Ground-state bootstrap of two coupled Kerr oscillators with two-photon driving

Bosonic modes a and b have, with no cut-off on the number of quanta,
  H = a†²a² − 2a†a + b†²b² − 2b†b − (b†² + b²) + (a†b + b†a).
Bound its lowest eigenvalue E₀ on both sides.

Bounds, including derived ones, are rounded outwards (lower ones down, upper ones up). Widths and growth factors come from the printed numbers, and keep two significant digits.

Means are taken in a ground state, averaged over (a, b) → (−a, −b) and complex conjugation, so they are real. The equations of motion are
  [a, H] = 2a†a² − 2a + b
  [b, H] = 2b†b² + a − 2b† − 2b
Stationarity, ⟨[O, H]⟩ = 0, gives
  O = a²: 4⟨a†a³⟩ − 2⟨a²⟩ + 2⟨ab⟩ = 0
  O = a†b: −2⟨a†b†a²⟩ + 2⟨b†²ab⟩ + ⟨a†a⟩ − 2⟨ab⟩ − ⟨b†b⟩ = 0
  O = ab: 2⟨a†a²b⟩ + 2⟨b†ab²⟩ + ⟨a²⟩ − 4⟨ab⟩ − 2⟨b†a⟩ + ⟨b²⟩ = 0
  O = b²: 4⟨b†b³⟩ + 2⟨ab⟩ − 2⟨b²⟩ − 4⟨b†b⟩ − 2 = 0
No operator lowers the ground energy, so ⟨O†[H, O]⟩ ≥ 0:
  O = a: −2⟨a†²a²⟩ + 2⟨a†a⟩ − ⟨b†a⟩ ≥ 0
  O = a†: 2⟨a†²a²⟩ + 2⟨a†a⟩ + ⟨b†a⟩ − 2 ≥ 0
  O = b: −2⟨b†²b²⟩ − ⟨b†a⟩ + 2⟨b²⟩ + 2⟨b†b⟩ ≥ 0
  O = b†: 2⟨b†²b²⟩ + ⟨b†a⟩ − 2⟨b²⟩ + 2⟨b†b⟩ − 2 ≥ 0
  O = a†a: −⟨b†a⟩ ≥ 0
  O = a†b: 2⟨a†²b†a²b⟩ − 2⟨a†b†²ab²⟩ − ⟨a†b†a²⟩ + 2⟨a†ab²⟩ + 4⟨a†b†ab⟩ + ⟨b†²ab⟩ − 2⟨b†²b²⟩ − ⟨b†a⟩ + 2⟨b²⟩ ≥ 0

For a short certificate, H equals −10.1 + v†Gv, where the positive pivots of G's Gaussian elimination show that it is a sum of squares:
  v = (b², b†b, b†a, a†b, a†a, b†², 1), G = [0.27564, 0.1446, −0.02144, 0, 0.0268, 0, −1.094; 0.1446, 0.6828, 0.1096, −0.1096, −0.14945, −0.1446, −1.48982; −0.02144, 0.1096, 0.1683, 0, −0.2521, 0, 0.6187; 0, −0.1096, 0, 0.1306, 0.2521, 0.02144, 0.0196; 0.0268, −0.14945, −0.2521, 0.2521, 1, −0.0268, −1.58415; 0, −0.1446, 0, 0.02144, −0.0268, 0.04156, 0.3832; −1.094, −1.48982, 0.6187, 0.0196, −1.58415, 0.3832, 10.01688], pivots ≈ 0.28, 0.61, 0.14, 0.11, 0.013, 5.2×10⁻⁴, 0.038
So E₀ ≥ −10.1.

By themselves, squares O†O with O above degree 2 add nothing, since their leading terms can't cancel. They count in the rows that impose both ⟨O†O⟩ ≥ 0 and ⟨O†[H, O]⟩ ≥ 0. The table has the least and greatest ⟨H⟩ that the constraints allow, for all O up to a degree, from exactly checked semidefinite duals. The width between them is relative to 1.20, the best upper bound's gain over the best coherent state, whose energy is about −8.399.

constraints | free moments | lower | upper | width | seconds
squares only | 25 | −9.781 | none | — | 0.04
both, degree 2 | 35 | −9.759 | −2.749 | 5.8 | 0.1
both, degree 3 | 76 | −9.648 | −8.935 | 0.59 | 0.8
both, degree 4 | 138 | −9.596478 | −9.577 | 0.016 | 8
both, degree 5 | 225 | −9.59643486 | −9.5918 | 0.0039 | 57

A trial state with 30 oscillator states a mode gives E₀ ≤ −9.59643485. With constraints left out at degree 4, each bound's distance from the opposite end of the best interval, [−9.59643486, −9.59643485], grows by the factor in brackets:

restriction | lower | upper
O above degree 2 only annihilates | −9.695 (×2300) | −6.555 (×160)
O above degree 2 has at most one creation operator | −9.620 (×550) | −9.195 (×21)
no O above degree 2 mixes modes | −9.621 (×570) | −8.519 (×55)
⟨O†[H, O]⟩ ≥ 0 only to degree 3, stationarity kept | −9.596490 (×1.3) | −9.560 (×1.9)
⟨O†O⟩ only to degree 3 | −9.616 (×450) | −9.540 (×2.9)

With ⟨H⟩ at most the trial state's energy, the constraints bound other means, beside uncertified values.

mean of | certified at degree 4 | an optimum with squares only
a†a | [1.96080, 1.96144] | 1.96
b†b | [2.58843, 2.58911] | 2.60
a†²a² | [2.5231, 2.5250] | 2.44
a†² + a² | [2.23071, 2.23146] | 2.16
a†b + b†a | [−4.1751, −4.1739] | −4.17
a†b† + ab | [−3.7869, −3.7857] | −3.73
a†b†ab | [4.8822, 4.8851] | 4.86

The best coherent state, rounded to a = −1.3 and b = 1.6, gives E₀ ≤ −8.370. The ratio ⟨a†²a²⟩/⟨a†a⟩² is in [0.6558, 0.6568], so the number distribution is narrower than Poisson's. The covariance of a†a and b†b is negative, in [−0.1962, −0.1902].